Six-state clock model on the oblique lattice, with J₁, J₂, J₃ and J₄

The infinite oblique lattice consists of the integer points (x, y), with metric R² = 3x² + 2xy + 4y². Each site has an angle φ that is a multiple of 60°, and H = Σ 2J cos(φᵢ − φⱼ), counting each pair once, with couplings labelled by symmetry class.

class | R² | example | pairs per site
1 | 3 | (0,0) to (1,0) | 1
2 | 4 | (0,0) to (0,1) | 1
3 | 5 | (1,0) to (0,1) | 1
4 | 9 | (0,0) to (1,1) | 1

Bound the ground-state energy per site, E₀, for (J₁, J₂, J₃, J₄) = (3, 2, 1, 1), (−3, 2, −2, 3), (6, −6, 4, −5) and (6, −3, −5, 4).

With spatial averages C = ⟨2cos(φᵢ − φⱼ)⟩, the energy per site is E = J₁C₁ + J₂C₂ + J₃C₃ + J₄C₄. An inequality that holds in every state of a small cluster can be averaged over all the cluster's symmetry images. That makes it a linear constraint on these moments in any configuration, periodic or not. Below, a, b, c, … are the values on a cluster's sites, in order, and brackets give the classes of their pairs. Each step adds a constraint that the last optimum violates, and minimizes E again. The steps were picked from a wider search, with the final certificate known.

For (3, 2, 1, 1), E = 3C₁ + 2C₂ + C₃ + C₄. Term by term, E ≥ −14 at the moments (C₁, C₂, C₃, C₄) = (−2, −2, −2, −2).
On the triangle a (0,0), b (1,0), c (0,1) [ab in class 1; ac in 2; bc in 3], with [ab] for 2cos(a − b), 2[ab] + [ac] + [bc] ≥ −4 in all 6³ states, so L₁ = 4 + 2C₁ + C₂ + C₃ ≥ 0. It was −4 at the last optimum; now linear programming gives E ≥ −10 at (−2, −2, 2, −2).
On the triangle a (0,0), b (1,0), c (1,1) [ab in 1; bc in 2; ac in 4], [ab] + 2[ac] + [bc] ≥ −4 in all 6³ states, so L₂ = 4 + C₁ + C₂ + 2C₄ ≥ 0. It was −4; now E ≥ −8 at (−2, −2, 2, 0).
On the sites of L₂, [ab] + [ac] + 2[bc] ≥ −4 in all 6³ states, so L₃ = 4 + C₁ + 2C₂ + C₄ ≥ 0. It was −2; now E ≥ −22/3 at (−2, −2/3, 2/3, −2/3).
On the sites of L₂, 2[ab] + [ac] + [bc] ≥ −4 in all 6³ states, so L₄ = 4 + 2C₁ + C₂ + C₄ ≥ 0. It was −4/3; now E ≥ −7 at (−1, −1, −1, −1).
On the parallelogram a (0,0), b (1,0), c (0,1), d (1,1) [ab, cd in 1; ac, bd in 2; bc in 3; ad in 4], 3[ab] + 3[ac] + 4[ad] + 2[bc] + 3[bd] + 3[cd] ≥ −12 in all 6⁴ states, so L₅ = 6 + 3C₁ + 3C₂ + C₃ + 2C₄ ≥ 0. It was −3; now E ≥ −6 at (−2, −2, 2, 2).
The certificate is E + 6 = (1/2)L₁ + (1/2)L₅ + (1/2)(2 + C₁), in which no term is negative. From above, a search of periodic cells suggests φ = 300° where x ≡ 0 mod 2; otherwise φ = 120° (2-site cell). Per cell 2cos(φᵢ − φⱼ) sums to −4 over 2, 4 over 2, −4 over 2 and −4 over 2 pairs, and the moments are (−2, 2, −2, −2), so E₀ = −6.
Relative to the ordering energy (a uniformly random configuration’s energy minus this one’s), 6, the gap went 133%, 67%, 33%, 22%, 17%, 0, and dropping one constraint reopens it to 22% (L₁) or 17% (L₅). The simpler choice of φ = 0° everywhere has moments (2, 2, 2, 2), so the certificate's nonzero terms are L₁ = 12, L₅ = 24 and 2 + C₁ = 4, and it lies (1/2)·12 + (1/2)·24 + (1/2)·4 = 20 above the lower bound.

For (−3, 2, −2, 3), E = −3C₁ + 2C₂ − 2C₃ + 3C₄. With L₁ to L₅, E ≥ −20 at (2, −2, 2, −2).
On the sites of L₁, −2[ab] + [ac] − [bc] ≥ −4 in all 6³ states, so L₆ = 4 − 2C₁ + C₂ − C₃ ≥ 0. It was −4; now E ≥ −40/3 at (2/3, −2/3, 2, −2).
On the sites of L₁, −[ab] + [ac] − 2[bc] ≥ −4 in all 6³ states, so L₇ = 4 − C₁ + C₂ − 2C₃ ≥ 0. It was −4/3; now E ≥ −13 at (1, −1, 1, −2).
The certificate is E + 13 = (1/4)L₂ + (3/2)L₆ + (1/4)L₇ + (5/2)(2 + C₄). Take φ = 300° where x + 2y ≡ 0 mod 6; φ = 240° for 1; φ = 180° for 2; φ = 120° for 3; φ = 60° for 4; otherwise φ = 0° (6-site cell). Per cell 2cos(φᵢ − φⱼ) sums to 6 over 6, −6 over 6, 6 over 6 and −12 over 6 pairs, which matches the optimum, so E₀ = −13.
Relative to the ordering energy, 13, the gap went 54%, 2.6%, 0, and dropping one constraint reopens it to 1.1% (L₂), 23% (L₆) or 2.6% (L₇). For general couplings the multipliers are (J₁ + 3J₂ + J₃)/4 on L₂, (J₂ + J₃ − J₁)/2 on L₆, (J₁ − J₂ − 3J₃)/4 on L₇ and (2J₄ − J₁ − 3J₂ − J₃)/2 on (2 + C₄). Varying J₃ alone, the proof holds for −3 ≤ J₃ ≤ −5/3. Above −5/3 the structure is beaten by φ = 300° where y ≡ 0 mod 2; otherwise φ = 120° (2-site cell), with moments (2, −2, −2, −2).

For (6, −6, 4, −5), E = 6C₁ − 6C₂ + 4C₃ − 5C₄. With L₁ to L₇, E ≥ −42 at (−2, 2, −2, 2).
On the sites of L₂, 2[ab] − [ac] − [bc] ≥ −4 in all 6³ states, so L₈ = 4 + 2C₁ − C₂ − C₄ ≥ 0. It was −4; now E ≥ −30 at (0, 2, −2, 2).
On the sites of L₁, −[ab] − [ac] + 2[bc] ≥ −4 in all 6³ states, so L₉ = 4 − C₁ − C₂ + 2C₃ ≥ 0. It was −2; now E ≥ −26 at (−2/3, 2/3, −2, 2).
On the sites of L₂, [ab] − 2[ac] − [bc] ≥ −4 in all 6³ states, so L₁₀ = 4 + C₁ − C₂ − 2C₄ ≥ 0. It was −4/3; now E ≥ −25 at (−1, 1, −2, 1).
The certificate is E + 25 = (7/2)L₈ + (7/4)L₉ + (3/4)L₁₀ + (1/2)(2 + C₃). Take φ = 300° where 2x − y ≡ 0 mod 6; φ = 240° for 5; φ = 180° for 4; φ = 120° for 3; φ = 60° for 2; otherwise φ = 0° (6-site cell). Per cell 2cos(φᵢ − φⱼ) sums to −6 over 6, 6 over 6, −12 over 6 and 6 over 6 pairs, which matches the optimum, so E₀ = −25.
Relative to the ordering energy, 25, the gap went 68%, 20%, 4.0%, 0, and dropping one constraint reopens it to 28% (L₈), 9.3% (L₉) or 4.0% (L₁₀). As C₁ = −1 + (1/2)L₈ − (1/4)L₉ − (1/4)L₁₀ + (1/2)(2 + C₃), any configuration within ε of E₀ has −1 − (1/3)ε ≤ C₁ ≤ −1 + ε.

For (6, −3, −5, 4), E = 6C₁ − 3C₂ − 5C₃ + 4C₄. With L₁ to L₁₀, E ≥ −36 at (−2, 2, 2, −2).
On the sites of L₁, 2[ab] − [ac] − [bc] ≥ −4 in all 6³ states, so L₁₁ = 4 + 2C₁ − C₂ − C₃ ≥ 0. It was −4; now E ≥ −24 at (−2/3, 2/3, 2, −2).
On the sites of L₁, [ab] − [ac] − 2[bc] ≥ −4 in all 6³ states, so L₁₂ = 4 + C₁ − C₂ − 2C₃ ≥ 0. It was −4/3; now E ≥ −22 at (−1, 1, 1, −2).
The certificate is E + 22 = (1/2)L₂ + 2L₁₁ + (3/2)L₁₂ + 3(2 + C₄). Take φ = 300° where 2x + y ≡ 0 mod 6; φ = 240° for 1; φ = 180° for 2; φ = 120° for 3; φ = 60° for 4; otherwise φ = 0° (6-site cell). Per cell 2cos(φᵢ − φⱼ) sums to −6 over 6, 6 over 6, 6 over 6 and −12 over 6 pairs, which matches the optimum, so E₀ = −22.
Relative to the ordering energy, 22, the gap went 64%, 9.1%, 0, and dropping one constraint reopens it to 1.8% (L₂), 18% (L₁₁) or 9.1% (L₁₂). For general couplings the multipliers are (J₁ + 3J₂ − J₃)/4 on L₂, (J₁ − J₂ + J₃)/2 on L₁₁, (J₂ − J₁ − 3J₃)/4 on L₁₂ and (J₃ + 2J₄ − J₁ − 3J₂)/2 on (2 + C₄). Varying J₄ alone, the proof holds for J₄ ≥ 1.

The searches whose results were kept took 0.4 s.